Contact forces on a line: energy bounds for AAB, AAC and AABC with masses 6 : 1 : 2

Particles on a continuous line, at zero total momentum, have H = Σpᵢ²/2mᵢ − Σgᵢⱼ δ(xᵢ − xⱼ), with ħ = 1, masses m_A = 6, m_B = 1 and m_C = 2, and couplings g_AA = 0, g_AB = 2, g_AC = 1 and g_BC = 1. Like particles are bosons. Bound the bottom E of the spectrum of AAB, AAC and AABC, and test its stability.

Bounds given as decimals are rounded outwards (lower ones down, upper ones up), and decimal values of ε down. Percentages come from the printed numbers.

Pairs. If the kinetic energy is shared out as Σaᵢⱼpᵢⱼ², with pᵢⱼ conjugate to xᵢ − xⱼ, each attractive pair contributes at least −g²/4a. With μ the reduced mass, the naive a = 1/[2μ(N − 1)], for N particles, drops the pairs' overall motion, and Hall and Post's a = (mᵢ + mⱼ)/(2μΣm) does not. Their optimized version also mixes spectators' momenta into each pᵢⱼ (particles are numbered alphabetically). Percentages are gaps to the best upper bound, relative to its size.
For AAB, the attractive pairs AB get a = 7/24 and E ≥ 2 × (−24/7) = −48/7 (67%), or a = 49/156 and E ≥ 2 × (−156/49) = −312/49 (55%). With p₁₃ = (p₁ − p₃)/2 + (5/76)p₂, the shares can be a = 0.4418, rounded down, and E ≥ −4.527 (10%).
For AAC, the attractive pairs AC get a = 1/6 and E ≥ 2 × (−3/2) = −3 (79%), or a = 4/21 and E ≥ 2 × (−21/16) = −21/8 (56%). With p₁₃ = (p₁ − p₃)/2 − (3/62)p₂, the shares can be a = 0.2768, rounded down, and E ≥ −1.807 (7.6%).
For AABC, the attractive pairs AB, AC and BC get a = (7/36, 1/9, 1/4) and E ≥ 2 × (−36/7) + 2 × (−9/4) − 1 = −221/14 (98%), or a = (49/180, 8/45, 3/20) and E ≥ 2 × (−180/49) + 2 × (−45/32) − 5/3 ≥ −11.827 (49%). With p₁₃ = (p₁ − p₃)/2 + (4/35)p₂ + (1/5)p₄, p₁₄ = (p₁ − p₄)/2 + (7/68)p₂ + (13/68)p₃ and p₃₄ = (p₃ − p₄)/2 − (1/96)(p₁ + p₂), the shares can be a = (0.36913, 0.18010, 0.21617), rounded down, and E ≥ −9.351 (18%).

Orderings. Cut space into the orderings of the particles, and split each contact's g into shares y and y′ for the two orderings that meet there. In one ordering, give the particles numbers u that step up by y from left to right. Completing the squares |∂ᵢΨ + 2mᵢuᵢΨ|², with Σmu shifted to 0, absorbs those shares and leaves the energy ε = −2[Σmu² − (Σmu)²/Σm], so E ≥ min ε. One choice is y = g/2. Another is Barta's, 2mᵢuᵢ = −∂ᵢ ln ψ for ψ = exp(−Σκᵢⱼ|xᵢ − xⱼ|) with κ = μg, and then ε is ψ's local energy. Mirror images are counted together.
For AAB, κ = 0 (AA) and 12/7 (AB).
ordering | ε for y = g/2 | 2mu from ψ | its ε
AAB | −24/13 | −12/7, −12/7, 24/7 | −312/49
ABA | −24 | −12/7, 0, 12/7 | −24/49
Halving is limited by ABA, where u = (0, 1, 2) and E ≥ −2[25 − 13²/13] = −24 (485%). Barta's choice is limited by AAB, and gives E ≥ −312/49 (55%).
For AAC, κ = 0 (AA) and 3/2 (AC).
ordering | ε for y = g/2 | 2mu from ψ | its ε
AAC | −6/7 | −3/2, −3/2, 3 | −21/8
ACA | −6 | −3/2, 0, 3/2 | −3/8
Halving is limited by ACA, where u = (0, 1/2, 1) and E ≥ −2[13/2 − 7²/14] = −6 (257%). Barta's choice is limited by AAC, and gives E ≥ −21/8 (56%).
For AABC, κ = 0 (AA), 12/7 (AB), 3/2 (AC) and 2/3 (BC).
ordering | ε for y = g/2 | 2mu from ψ | its ε
AABC | −133/15 | −45/14, −45/14, 58/21, 11/3 | −8.898
AACB | −37/15 | −45/14, −45/14, 7/3, 86/21 | −11.469
ABAC | −159/5 | −45/14, −2/3, 3/14, 11/3 | −4.449
ABCA | −373/15 | −45/14, −2/3, 2/3, 45/14 | −2.056
ACAB | −51/5 | −45/14, −2/3, −3/14, 86/21 | −9.362
BAAC | −3 | −86/21, 3/14, 3/14, 11/3 | −11.755
Halving is limited by ABAC, where u = (0, 1, 2, 5/2) and E ≥ −2[75/2 − 18²/15] = −159/5 (300%). Barta's choice is limited by BAAC, and gives E ≥ −11.755 (48%).

Best shares. Maximizing min ε, with y + y′ ≥ g at each contact, is a convex problem, whose solution is rounded here. The last column compares its multipliers with the orderings' probabilities in the best one-term trial state, each rounded so that they add up to 1. For AAB:
ordering | y | ε | probability
AAB | 0, 1.57 | −4.551 | 0.783 / 0.659
ABA | 0.43, 0.43 | −4.438 | 0.217 / 0.341
So E ≥ −4.551, and with six decimals in y, E ≥ −4.526 (10%, 0.05 s).
For AAC:
ordering | y | ε | probability
AAC | 0, 0.73 | −1.828 | 0.726 / 0.609
ACA | 0.27, 0.27 | −1.750 | 0.274 / 0.391
So E ≥ −1.828, and with six decimals in y, E ≥ −1.806 (7.6%, 0.01 s).
For AABC:
ordering | y | ε | probability
AABC | 0, 1.49, −0.27 | −8.335 | 0.157 / 0.142
AACB | 0, 0.71, 1.27 | −8.316 | 0.171 / 0.142
ABAC | 0.27, 0.51, 0.74 | −8.177 | 0.142 / 0.177
ABCA | 0.39, 0.5, 0.26 | −8.374 | 0.086 / 0.141
ACAB | 0.24, 0.29, 1.61 | −8.276 | 0.178 / 0.177
BAAC | 1.73, 0, 0.76 | −8.291 | 0.266 / 0.221
So E ≥ −8.374, and with six decimals in y, E ≥ −8.290 (4.2%, 0.02 s).

Upper bounds. The state exp(−Σ c × gap between neighbours) is continuous if each rate c depends only on the two groups that the gap separates, and an ordering then has weight Π1/c, as does its mirror image.
For AAB, ψ has c = 12/7 (A|AB) and 24/7 (B|AA), and the weighted mean of its ε gives E ≤ −24/7. Rates (2.9, 3) give −4.002, and a sum of six such terms gives −4.105 (0.2 s).
For AAC, ψ has c = 3/2 (A|AC) and 3 (C|AA), and the weighted mean of its ε gives E ≤ −3/2. Rates (2.1, 2.7) give −1.648, and a sum of six such terms gives −1.679 (0.2 s).
For AABC, ψ has c = 45/14 (A|ABC), 86/21 (B|AAC), 11/3 (C|AAB), 45/7 (AA|BC) and 163/42 (AB|AC), and the weighted mean of its unrounded ε gives E ≤ −7.244. Rates (4.5, 3.6, 3.6, 6.2, 5) give −7.831, and a sum of six such terms gives −7.954 (2.4 s).

Result. The same method bounds the fragments, whose energies are the break-up thresholds. For AAB, −4.526 ≤ E ≤ −4.105. The thresholds obey E(AB) ≥ −12/7 and E(AA) ≥ 0, so AAB is stable by at least 2.3. For AAC, −1.806 ≤ E ≤ −1.679. The thresholds obey E(AC) ≥ −3/4 and E(AA) ≥ 0, so AAC is stable by at least 0.92. For AABC, −8.290 ≤ E ≤ −7.954. The thresholds obey E(AAB) ≥ −4.526, E(ABC) ≥ −3.569, E(AC) + E(AB) ≥ −2.465 and E(AAC) ≥ −1.806, and the rest are no lower than the last, so AABC is stable by at least 3.4.